Onsager's lower bound for U²⁶⁺

The uranium ion U²⁶⁺ has 66 electrons and a fixed nucleus, with H = Σᵢ(−½∇ᵢ² − 92/rᵢ) + W (continuum, nonrelativistic, atomic units), where W sums 1/rᵢⱼ over 2145 pairs. Bound its lowest energy E by replacing W with a one-electron potential.

Bounds are rounded outwards (lower ones down, upper ones up). Gaps and percentages come from the printed numbers.

The Hartree–Fock determinant [Kr] 4d¹⁰ 4f¹⁴ 5s² 5p⁴ ³P gives E ≤ −25395. Its repulsion, 7820, is a spherical Hartree energy of 8226 less X = 406 for exchange and self-interaction. Dropping W leaves hydrogenic shells with 2, 8, 18, 32 and 6 electrons, so E ≥ −92²(2/2 + 8/8 + 18/18 + 32/32 + 6/50) ≥ −34872.

Smear each electron into a unit cloud ∝ exp(−|x − xᵢ|²/s²). By Newton's theorem two clouds repel by at most 1/rᵢⱼ, and the 66 clouds minus any screening charge σ have positive Coulomb energy, a square that we drop. If σ is a sum of Gaussians with charges q and radii a,

W ≥ Σᵢu(rᵢ) − D,  u(r) = Σq erf(r/√(a² + s²))/r − 1/(√(2π)s),  D = ΣΣqq′/√(π(a² + a′²)).

The electrons are now independent, so E is at least the sum of the 66 lowest levels of −½∇² − 92/r + u, less D. One Gaussian, with q = 54.9, a = 0.17 and s = 0.048, makes u = 54.9 erf(r/√0.031204)/r − 1/(0.048√(2π)) and D = 54.9²/(0.17√(2π)) ≤ 7073.04. Sturm counts bound the levels from below, per electron: 1s² −3890.95, 2s² −733.14, 2p⁶ −728.32, 3s² −202.29, 3p⁶ −194.77, 3d¹⁰ −178.18, 4s² −84.70, 4p⁶ −80.30, 4d¹⁰ −70.93, 4f¹⁴ −55.35, 5s² −50.85, 5p⁴ −48.85, so E ≥ −19405.60 − 7073.04 ≥ −26479.

Mean radii run from 0.016 to 0.71, so let each electron take, at each r, the allowed s that makes u largest. Each row refits the parameters (the first four rows start from the later ones), and its gap is measured from −25395.

Gaussians in σ | total charge | allowed widths | E ≥ | gap | gap/X | seconds
1 | 54.9 | 0.048 | −26479 | 1084 | 2.67 | 0.7
4 | 66 | 0.04 | −26134 | 739 | 1.82 | 0.9
5 | 66.1 | 0.024, 0.073 | −25904 | 509 | 1.25 | 0.9
5 | 66 | 0.018, 0.041, 0.096 | −25846 | 451 | 1.11 | 1
1 | 54 | all | −26283 | 888 | 2.19 | 0.5
2 | 63.4 | all | −25829 | 434 | 1.07 | 0.7
3 | 64.8 | all | −25792 | 397 | 0.978 | 2
4 | 65.4 | all | −25788 | 393 | 0.968 | 2
5 | 65.7 | all | −25787 | 392 | 0.966 | 3

Of the first row's gap, more Gaussians alone remove 32%, free widths alone 18%, and both 64%.

With the single width 0.04, (q, a) = (5, 0.047), (15.5, 0.1), (34.1, 0.27), (11.4, 0.53) gives D ≤ 7779.46 and, per electron, the lower bounds 1s² −3827.52, 2s² −697.38, 2p⁶ −685.69, 3s² −196.49, 3p⁶ −187.57, 3d¹⁰ −167.46, 4s² −72.15, 4p⁶ −67.70, 4d¹⁰ −58.53, 4f¹⁴ −45.45, 5s² −38.71, 5p⁴ −36.81, so E ≥ −18353.70 − 7779.46 ≥ −26134.

The last row's (q, a) = (1.5, 0.015), (4.9, 0.041), (14, 0.1), (31.5, 0.26), (13.8, 0.49) gives D ≤ 8069.21 (the unrounded sum of self-energies near 59.8, 234, 782, 1523, 155 and cross terms near 190, 234, 205, 47.6, 716, 662, 155, 1786, 436, 884). At a few radii, with one term for each Gaussian and the smeared electron's self-energy last, adding the terms as rounded:

r | best s | u(r) | screened charge 92 − ru
0.01 | 0.011 | 83 + 128 + 157 + 137 + 32 − 36 = 501 | 87.0
0.03 | 0.017 | 47 + 108 + 151 + 136 + 32 − 23 = 451 | 78.5
0.1 | 0.036 | 15.0 + 48.5 + 114.3 + 129.1 + 31.3 − 11.1 = 327.1 | 59.3
0.3 | 0.085 | 5.0 + 16.3 + 46.6 + 92.3 + 27.9 − 4.7 = 183.4 | 37.0
1 | 0.37 | 1.50 + 4.90 + 14.00 + 31.44 + 13.51 − 1.08 = 64.27 | 27.7

Its lowest levels, beside those of the bare nucleus:

subshell | electrons | −92²/2n² | level ≥ | running sum
1s | 2 | −4232 | −3748.51 | −7497.02
2s | 2 | −1058 | −677.00 | −8851.02
2p | 6 | −1058 | −657.85 | −12798.12
3s | 2 | −470 | −191.44 | −13181.00
3p | 6 | −470 | −181.69 | −14271.14
3d | 10 | −470 | −162.99 | −15901.04
4s | 2 | −265 | −67.27 | −16035.58
4p | 6 | −265 | −62.65 | −16411.48
4d | 10 | −265 | −53.91 | −16950.58
4f | 14 | −265 | −41.76 | −17535.22
5s | 2 | −169 | −31.65 | −17598.52
5p | 4 | −169 | −29.64 | −17717.08

So E ≥ −17717.08 − 8069.21 ≥ −25787, and the gap of 392 is 1.5% of the upper bound's size and 5.0% of the repulsion. Deleting each Gaussian in turn, without refitting, costs 60, 293, 1051, 1797 and 168.

Evaluating each step in the determinant splits the gap (uncertified):

source | first row | last row
smearing | 460 | 171
square: clouds about their spherical mean | 289 | 217
square: that mean minus σ | 281 | 1
the rest: orbital relaxation, mesh and rounding | 54 | 3

The hole energy, u minus the potential of σ, stands in for exchange. Per electron:

orbital | ⟨r⟩ | s there | exchange | hole energy | ratio
1s | 0.016 | 0.013 | −32.4 | −49.4 | 1.5
2s | 0.069 | 0.028 | −13.5 | −23.5 | 1.7
2p | 0.058 | 0.025 | −13.5 | −26.0 | 1.9
3s | 0.17 | 0.054 | −6.99 | −12.6 | 1.8
3p | 0.16 | 0.051 | −6.85 | −13.3 | 1.9
3d | 0.14 | 0.046 | −6.70 | −14.1 | 2.1
4s | 0.36 | 0.10 | −3.77 | −6.82 | 1.8
4p | 0.36 | 0.10 | −3.61 | −6.92 | 1.9
4d | 0.36 | 0.10 | −3.33 | −6.93 | 2.1
4f | 0.34 | 0.095 | −2.95 | −6.85 | 2.3
5s | 0.70 | 0.23 | −1.36 | −3.21 | 2.4
5p | 0.71 | 0.23 | −1.26 | −3.14 | 2.5

Summed over the determinant's electrons, hole energies overshoot exchange by 34, 95, 124, 117 and 11 in shells n = 1, 2, 3, 4 and 5. The gap is 14 times the 5p orbital's binding energy, 28.4, far too coarse for ionization energies.